Ternary alloy on the square lattice: how to share the energy among clusters

The infinite square lattice consists of the integer points (x, y), with metric R² = x² + y². Each site holds an atom X, Y or Z. An X or Y has the energy −μ, and a pair of them has V, labelled by its symmetry class and species. Z has no energy.

class | R² | example | pairs per site
1 | 1 | (0,0) to (1,0) | 2
3 | 4 | (0,0) to (2,0) | 2

Bound the ground-state energy per site, E₀, for (V₁_XX, V₁_YY, V₁_XY, V₃_XX, V₃_YY, V₃_XY, μ_X, μ_Y) = (6, 6, 3, 1, 1, −2, 14, 7), (3, 3, 1, 1, 1, 1, 9, 7) and (3, 2, 1, 3, 2, 3, 12, 11).

With θ and P the fractions of sites and of ordered pairs that hold those species, the energy per site is E = 2V₁_XX P₁_XX + 2V₁_YY P₁_YY + 4V₁_XY P₁_XY + 2V₃_XX P₃_XX + 2V₃_YY P₃_YY + 4V₃_XY P₃_XY − μ_X θ_X − μ_Y θ_Y. If a cluster's energy ε averages to E over its symmetry images, then E₀ ≥ min ε. Equal shares divide each coefficient by the number of such terms in the cluster. Optimized shares, from a linear program, move weight between terms that are congruent under the lattice's symmetries. Consistent marginals also allow differences of congruent products that are not in H, which average to zero too. Every bound is checked exactly on all states. The clusters need not be nested, and a site's letter also stands for its value.

sites | cluster | terms in θ_X, θ_Y, P₁_XX, P₁_YY, P₁_XY, P₃_XX, P₃_YY, P₃_XY | states up to symmetry
4 | a (0,0), b (2,0), c (0,1), d (2,1) | 4, 4, 2, 2, 4, 2, 2, 4 | 27
5 | a (0,−1), b (−1,0), c (0,0), d (1,0), e (0,1) | 5, 5, 4, 4, 8, 2, 2, 4 | 63
6 | a (0,0), b (1,0), c (2,0), d (0,1), e (1,1), f (2,1) | 6, 6, 7, 7, 14, 2, 2, 4 | 216
8 | a (0,0), b (1,0), c (2,0), d (0,1), e (2,1), f (0,2), g (1,2), k (2,2) | 8, 8, 8, 8, 16, 6, 6, 12 | 954

The 4-site cluster can be checked by hand. The table below lists its states up to symmetry, with their sums of the terms in θ_X, θ_Y, P₁_XX, P₁_YY, P₁_XY, P₃_XX, P₃_YY, P₃_XY, and their energies.
For (6, 6, 3, 1, 1, −2, 14, 7), equal shares for (θ_X, θ_Y, P₁_XX, P₁_YY, P₁_XY, P₃_XX, P₃_YY, P₃_XY) are (−7/2, −7/4, 6, 6, 3, 1, 1, −2), which gives ε₁ ≥ −17/2.
For (3, 3, 1, 1, 1, 1, 9, 7), equal shares are (−9/4, −7/4, 3, 3, 1, 1, 1, 1), which gives ε₂ ≥ −9/2.
For (3, 2, 1, 3, 2, 3, 12, 11), equal shares are (−3, −11/4, 3, 2, 1, 3, 2, 3), which gives ε₃ ≥ −6.

abcd | sums of its terms | 4ε₁ | 4ε₂ | 4ε₃
ZZZZ | 0, 0, 0, 0, 0, 0, 0, 0 | 0 | 0 | 0
ZZZX | 1, 0, 0, 0, 0, 0, 0, 0 | −14 | −9 | −12
ZZZY | 0, 1, 0, 0, 0, 0, 0, 0 | −7 | −7 | −11
ZZXX | 2, 0, 0, 0, 0, 1, 0, 0 | −24 | −14 | −12
ZZXY | 1, 1, 0, 0, 0, 0, 0, 1 | −29 | −12 | −11
ZZYY | 0, 2, 0, 0, 0, 0, 1, 0 | −10 | −10 | −14
ZXZX | 2, 0, 1, 0, 0, 0, 0, 0 | −4 | −6 | −12
ZXZY | 1, 1, 0, 0, 1, 0, 0, 0 | −9 | −12 | −19
ZXXZ | 2, 0, 0, 0, 0, 0, 0, 0 | −28 | −18 | −24
ZXXX | 3, 0, 1, 0, 0, 1, 0, 0 | −14 | −11 | −12
ZXXY | 2, 1, 0, 0, 1, 0, 0, 1 | −31 | −17 | −19
ZXYZ | 1, 1, 0, 0, 0, 0, 0, 0 | −21 | −16 | −23
ZXYX | 2, 1, 1, 0, 0, 0, 0, 1 | −19 | −9 | −11
ZXYY | 1, 2, 0, 0, 1, 0, 1, 0 | −12 | −15 | −22
ZYZY | 0, 2, 0, 1, 0, 0, 0, 0 | 10 | −2 | −14
ZYXX | 2, 1, 0, 0, 1, 1, 0, 0 | −19 | −17 | −19
ZYXY | 1, 2, 0, 1, 0, 0, 0, 1 | −12 | −7 | −14
ZYYZ | 0, 2, 0, 0, 0, 0, 0, 0 | −14 | −14 | −22
ZYYX | 1, 2, 0, 0, 1, 0, 0, 1 | −24 | −15 | −18
ZYYY | 0, 3, 0, 1, 0, 0, 1, 0 | 7 | −5 | −17
XXXX | 4, 0, 2, 0, 0, 2, 0, 0 | 0 | −4 | 0
XXXY | 3, 1, 1, 0, 1, 1, 0, 1 | −17 | −10 | −7
XXYY | 2, 2, 0, 0, 2, 1, 1, 0 | −10 | −16 | −18
XYXY | 2, 2, 1, 1, 0, 0, 0, 2 | −10 | 0 | −2
XYYX | 2, 2, 0, 0, 2, 0, 0, 2 | −34 | −16 | −14
XYYY | 1, 3, 0, 1, 1, 0, 1, 1 | −3 | −6 | −13
YYYY | 0, 4, 0, 2, 0, 0, 2, 0 | 28 | 4 | −12

For (6, 6, 3, 1, 1, −2, 14, 7), take species Y where x − y ≡ 0 mod 4; species X for 2; otherwise species Z (4-site cell). Its moments (θ_X, θ_Y, P₁_XX, P₁_YY, P₁_XY, P₃_XX, P₃_YY, P₃_XY) are (1/4, 1/4, 0, 0, 0, 0, 0, 1/4), so E₀ ≤ −29/4. The table gives a lowest state of each cluster under equal shares, and its lower bounds. Gaps, in brackets, are relative to the ordering energy (a uniformly random configuration’s energy minus this one’s), −31/9 + 29/4 = 137/36. Consistent marginals gain nothing over optimized shares on these clusters. An entry “same” repeats the bound to its left.

sites | lowest state | equal | optimized
4 | XYYX | −17/2 (33%) | same
5 | XXZYY | −62/5 (135%) | −29/4
6 | XZYYZX | −65/7 (53%) | −29/4
8 | XZYZZYZX | −95/12 (18%) | −29/4

So E₀ = −29/4. On 5 sites equal shares pick XXZYY, which, averaged over the cluster's symmetries, gives ⟨cʸ⟩ = 0 but ⟨aʸ⟩ = 1/2 (aˣ is 1 if a holds X, and otherwise 0), although these are congruent.

For (3, 3, 1, 1, 1, 1, 9, 7), take species Y where x − y ≡ 0 mod 4; species Z for 2; otherwise species X (4-site cell). Its moments are (1/2, 1/4, 0, 0, 1/4, 1/2, 0, 0), so E₀ ≤ −17/4. Gaps, in brackets, are relative to the ordering energy, −8/3 + 17/4 = 19/12. Consistent marginals gain nothing over optimized shares on these clusters.

sites | lowest state | equal | optimized
4 | ZXXZ | −9/2 (16%) | same
5 | XXZXX | −26/5 (60%) | −17/4
6 | ZXYXYZ | −94/21 (14%) | −17/4
8 | ZXYXXYXZ | −55/12 (21%) | −17/4

So E₀ = −17/4. On 5 sites equal shares pick XXZXX, which gives ⟨cˣ⟩ = 0 but ⟨aˣ⟩ = 1.

For (3, 2, 1, 3, 2, 3, 12, 11), take species X where x − y ≡ 0 mod 4; species Z for 2; otherwise species Y (4-site cell). Its moments are (1/4, 1/2, 0, 0, 1/4, 0, 1/2, 0), so E₀ ≤ −11/2. Gaps, in brackets, are relative to the ordering energy, −11/3 + 11/2 = 11/6. Consistent marginals gain nothing over optimized shares on these clusters.

sites | lowest state | equal | optimized
4 | ZXXZ | −6 (27%) | same
5 | ZZYXX | −6 (27%) | −11/2
6 | ZXYXYZ | −143/21 (71%) | −11/2
8 | ZYXYYXYZ | −37/6 (36%) | −11/2

So E₀ = −11/2.

The linear programs for the two largest clusters took 0.09 s on 6 sites and 0.3 s on 8 sites.